Band gap of a local-pseudopotential model of AlP in the strained zincblende structure

The lattice is body-centred tetragonal (I4̄m2), with a = 3.92 Å and c/a = 1.35. In conventional axes, a primitive cell has Al at (0, 0, 0), and P at (0, 1/2, 1/4). Reciprocal vectors G = (h, j, l) have integer entries with h + j + l even, and a position τ has phase G·τ = 2π(hτ₁ + jτ₂ + lτ₃).

In eV, an electron has H = 9.79 |k + G|² + V, where |G|² = h² + j² + (la/c)², with no spin–orbit coupling and no cutoff on G. V(G) is the mean of w exp(−iG·τ) over the two atoms' positions τ. The model's form factors w vanish except at these G and their images under symmetry:

G | G² | w of Al | w of P
(1, 0, 1) | 1.549 | −1.09 | −4.62
(1, 1, 0) | 2 | −0.87 | −3.14
(0, 0, 2) | 2.195 | −0.64 | −2.69
(2, 0, 0) | 4 | 0.92 | 0.03
(1, 1, 2) | 4.195 | 0.99 | 0.17
(2, 1, 1) | 5.549 | 1.3 | 0.87
(1, 0, 3) | 5.938 | 1.25 | 0.91
(2, 0, 2) | 6.195 | 1.19 | 0.9

The lowest four bands Eₙ(k) are filled. Bound the gap Δ = min E₅(k) − max E₄(k) over the whole zone.

Bounds on V, |k| and the bands are rounded outwards (lower ones down, upper ones up), and scaled squared distances up. Unless stated otherwise, percentages and bounds on Δ come from the printed numbers.

Each species' structure factor gives the Fourier coefficients:

G | count | Σ exp(−iG·τ), Al | Σ exp(−iG·τ), P | V(G)
(1, 0, 1) | 8 | 1 | −i | −0.545 + 2.31i
(1, 1, 0) | 4 | 1 | −1 | 1.135
(0, 0, 2) | 2 | 1 | −1 | 1.025
(2, 0, 0) | 4 | 1 | 1 | 0.475
(1, 1, 2) | 8 | 1 | 1 | 0.58
(2, 1, 1) | 16 | 1 | i | 0.65 + 0.435i
(1, 0, 3) | 8 | 1 | i | 0.625 + 0.455i
(2, 0, 2) | 8 | 1 | −1 | 0.145

With their counts, the sizes add up to about 52.0, and subdividing the cell proves V ≥ −19.4. Symmetry and time reversal leave 1/16 of the zone, a polyhedron with 8 corners, among them Γ = (0, 0, 0). There |k| ≤ 0.807, so beyond a cutoff H ≥ d(G) = 9.79(|G| − 0.807)² − 19.4. Once every d exceeds 16, the Ritz matrix minus Σ V|G⟩⟨G|V/(d − 16) over omitted waves (Schur) is a lower matrix, whose levels below 16 eV are lower bounds. Where a coarse search puts the edges, the two matrices give:

waves | next G² | least d | E₄ at Γ | E₅ at (0, 0, 1)
27 | 5.55 | 4 | ≤ 9.29, no lower bound | ≤ 11.73, no lower bound
59 | 8 | 21 | [8.61, 8.99] | [10.60, 11.20]
137 | 13.55 | 61 | [8.880, 8.900] | [11.065, 11.090]
283 | 21.94 | 128 | [8.89209, 8.89224] | [11.07607, 11.07638]

With 283 waves, the main points of the zone have these levels.

k | levels for V = 0 | lower bands, roughly | E₄ | E₅
Γ | 0, 15.16 (×8) | −4.0, 8.8, 8.8 | [8.89, 8.90] | [12.16, 12.17]
(1/2, 0, 1/2) | 3.79 (×2), 13.58 (×4) | −2.6, 3.2, 7.7 | [8.08, 8.09] | [11.84, 11.85]
(1/2, 1/2, 0) | 4.90 (×2), 10.27 (×4) | −2.1, 3.3, 6.6 | [6.66, 6.67] | [11.31, 11.32]
(0, 0, 1) | 5.37 (×2), 9.79 (×4) | −1.9, 3.6, 6.3 | [6.28, 6.29] | [11.07, 11.08]
(1/2, 1/2, 1/2) | 6.24 (×4), 16.98 (×4) | −2.0, 3.8, 5.4 | [5.88, 5.89] | [14.57, 14.58]
about (0.774, 0, 0) | 5.87 (×3), 10.29 (×2) | −2.0, 3.8, 5.3 | [6.60, 6.61] | [11.58, 11.59]
about (0.774, 0.226, 0) | 6.37 (×4), 15.21 (×2) | −2.0, 3.9, 5.3 | [5.93, 5.94] | [13.79, 13.80]

In between, H(k) − 9.79|k|² is affine in k. So on a tetrahedron, the top Ritz value in the centre's four valence states is convex, and its corner values bound E₄ from above. For E₅, add to the lower matrix a large multiple of the projector on the centre's four lowest states. That has rank four, so the least eigenvalue μ is still at most E₅. For any point c, μ − 9.79|k − c|² is concave in k, so its least value at the corners bounds the whole cell. With rounded entries, twelve tetrahedra give E₅ ≥ 9.35:

corners (worst 6 cells) | μ there | c | 9.79 × squared distance to c | least difference
Γ, (1/2, 0, 1/2), (329/1458, 0, 1), (1/2, 329/2916, 1/2) | 10.99, 11.39, 10.70, 11.51 | (0.12, 0, 0.52) | 1.60, 1.42, 1.35, 1.55 | 9.35
Γ, (0, 0, 1), (329/1458, 0, 1), (329/1458, 329/1458, 1) | 11.03, 10.47, 11.23, 12.80 | (0, 0, 0.55) | 1.63, 1.09, 1.59, 2.09 | 9.38
Γ, (1/2, 329/2916, 1/2), (329/1458, 0, 1), (329/1458, 329/1458, 1) | 11.00, 11.16, 10.91, 12.66 | (0.11, 0, 0.51) | 1.52, 1.62, 1.43, 1.92 | 9.48
Γ, (1/2, 1/2, 0), (1/2, 1/2, 1/2), (1129/1458, 329/1458, 0) | 10.93, 10.66, 12.36, 12.63 | (0.26, 0.26, 0) | 1.33, 1.13, 2.48, 2.61 | 9.53
Γ, (1/2, 329/2916, 1/2), (1/2, 1/2, 1/2), (329/1458, 329/1458, 1) | 10.98, 12.26, 12.63, 11.48 | (0.11, 0.11, 0.46) | 1.38, 1.50, 2.99, 1.83 | 9.60
Γ, (1129/1458, 0, 0), (1/4, 1/4, 1/4), (1/2, 329/2916, 1/2) | 11.03, 11.17, 12.06, 11.96 | (0.38, 0, 0) | 1.42, 1.53, 1.12, 1.61 | 9.61

Conversely, E₄ ≥ 8.89209 at Γ and E₅ ≤ 11.07638 at (0, 0, 1), so Δ ≤ 2.18429. The slack is the distance to that, as a share of its size. Now bisect the worst cell repeatedly, each half keeping its parent's bound if that is better. Here the corner values and distances aren't rounded.

tetrahedra | max E₄ ≤ | min E₅ ≥ | Δ ≥ | slack | time
5 + 5 | 16.61 | 6.81 | −9.80 | 549% | 0.7 s
12 + 12 | 12.53 | 9.37 | −3.16 | 245% | 2.2 s
50 + 50 | 10.06 | 10.58 | 0.52 | 76% | 12 s
200 + 200 | 8.950 | 11.073 | 2.123 | 2.8% | 56 s
600 + 600 | 8.89224 | 11.07607 | 2.18383 | 0.021% | 160 s

So 2.18383 ≤ Δ ≤ 2.18429 eV in this model. Before rounding, the cutoff's uncertainty in the two levels behind the upper bound makes up nearly all of this interval. Discarding the cells whose bounds rule them out puts the maximum within 0.049 of Γ and the minimum within 0.097 of (0, 0, 1), up to symmetry, so the gap is indirect. The direct gap at Γ is at least 12.16756 − 8.89224 = 3.27532.

Measured from E₄ at Γ, band 5 at three of these points depends on the six shells with the largest sums of |V(G)|² as follows.

w set to 0 at | (1/2, 1/2, 0) | (0, 0, 1) | about (0.774, 0, 0)
no shell | [2.41, 2.43] | [2.17, 2.19] | [2.68, 2.70]
G² = 1.549 | [−4.02, −4.01] | [−4.51, −4.50] | [−3.43, −3.42]
G² = 2 | [0.91, 0.92] | [−0.71, −0.70] | [0.54, 0.55]
G² = 2.195 | [1.41, 1.42] | [1.90, 1.91] | [2.44, 2.45]
G² = 4.195 | [1.53, 1.54] | [1.93, 1.94] | [2.42, 2.43]
G² = 5.549 | [1.28, 1.29] | [0.68, 0.69] | [1.29, 1.30]
G² = 5.938 | [1.06, 1.07] | [1.17, 1.18] | [1.64, 1.65]